A particle in a wavy disc with the harmonics 2 and 3

A hard wall follows (1.5ρ cos t, ρ sin t), with ρ = 1 − 0.15 cos 2t + 0.05 cos 3t. Bound the lowest eigenvalue λ of the continuum −∇² inside.

Bounds, including those on the sums u and v, are rounded outwards (lower ones down, upper ones up). Percentages come from the printed bounds.

The area is 1.51875π, so Faber–Krahn gives λ ≥ 3.807. In polar coordinates, these two sums solve −∇²ψ = k²ψ exactly, for k = 1.93 and 2.01:

u = J₀(1.93r) − 0.08 J₁(1.93r) cos θ + 0.21 J₂(1.93r) cos 2θ + 0.19 J₃(1.93r) cos 3θ
v = J₀(2.01r) + 0.03 J₁(2.01r) cos θ + 0.14 J₂(2.01r) cos 2θ + 0.25 J₃(2.01r) cos 3θ

Along the part of the wall that symmetry doesn't repeat, with each term rounded to three decimals and left out if that gives zero:

t | r, θ | u on the wall | v on the wall
0° | 1.350, 0.0° | −0.099 − 0.038 + 0.097 + 0.045 = 0.005 | −0.148 + 0.013 + 0.066 + 0.064 = −0.005
15° | 1.333, 10.1° | −0.084 − 0.038 + 0.090 + 0.038 = 0.006 | −0.133 + 0.013 + 0.061 + 0.054 = −0.005
30° | 1.288, 21.1° | −0.041 − 0.037 + 0.069 + 0.018 = 0.009 | −0.091 + 0.013 + 0.048 + 0.026 = −0.004
45° | 1.230, 33.7° | 0.016 − 0.035 + 0.034 − 0.007 = 0.008 | −0.034 + 0.013 + 0.024 − 0.010 = −0.007
60° | 1.174, 49.1° | 0.074 − 0.029 − 0.012 − 0.028 = 0.005 | 0.023 + 0.010 − 0.008 − 0.040 = −0.015
75° | 1.139, 68.1° | 0.111 − 0.017 − 0.060 − 0.028 = 0.006 | 0.061 + 0.006 − 0.042 − 0.041 = −0.016
90° | 1.150, 90.0° | 0.100 − 0.084 = 0.016 | 0.049 − 0.058 = −0.009
105° | 1.213, 111.9° | 0.033 + 0.016 − 0.064 + 0.032 = 0.017 | −0.017 − 0.006 − 0.044 + 0.047 = −0.020
120° | 1.289, 130.9° | −0.042 + 0.026 − 0.013 + 0.034 = 0.005 | −0.092 − 0.009 − 0.009 + 0.049 = −0.061
135° | 1.320, 146.3° | −0.072 + 0.032 + 0.037 + 0.008 = 0.005 | −0.121 − 0.011 + 0.025 + 0.012 = −0.095
150° | 1.288, 158.9° | −0.041 + 0.037 + 0.069 − 0.018 = 0.047 | −0.091 − 0.013 + 0.048 − 0.026 = −0.082
165° | 1.229, 169.9° | 0.018 + 0.041 + 0.084 − 0.032 = 0.111 | −0.033 − 0.015 + 0.058 − 0.045 = −0.035
180° | 1.200, 180.0° | 0.047 + 0.043 + 0.088 − 0.035 = 0.143 | −0.004 − 0.016 + 0.061 − 0.050 = −0.009

A fine grid with a bound on the second derivative proves u ≥ 0.0010 and v ≤ −0.0038 on the whole wall. As v(0) = 1, a nodal domain of v lies inside, so λ ≤ 2.01² = 4.0401. If u were negative somewhere inside, that nodal domain would have the level 1.93², and so by Faber–Krahn an area of at least 1.552π. The area 1.51875π is too small. So u is positive, and by Barta λ ≥ 1.93² = 3.7249, which falls short of the first bound. Linear programs for the coefficients, which must leave a margin for the gaps in the grid, give:

highest order | lower | upper | gap/upper | time
0 | 3.17 | 4.48 | 29% | 0.1 s
1 | 3.25 | 4.40 | 26% | 0.2 s
2 | 3.55 | 4.26 | 17% | 0.3 s
4 | 3.76 | 3.97 | 5.3% | 0.3 s
7 | 3.839 | 3.894 | 1.4% | 0.5 s
11 | 3.858 | 3.876 | 0.46% | 0.6 s
17 | 3.8647 | 3.8690 | 0.11% | 1.0 s

The best lower bound, 3.8647, beats Faber–Krahn by 1.5%.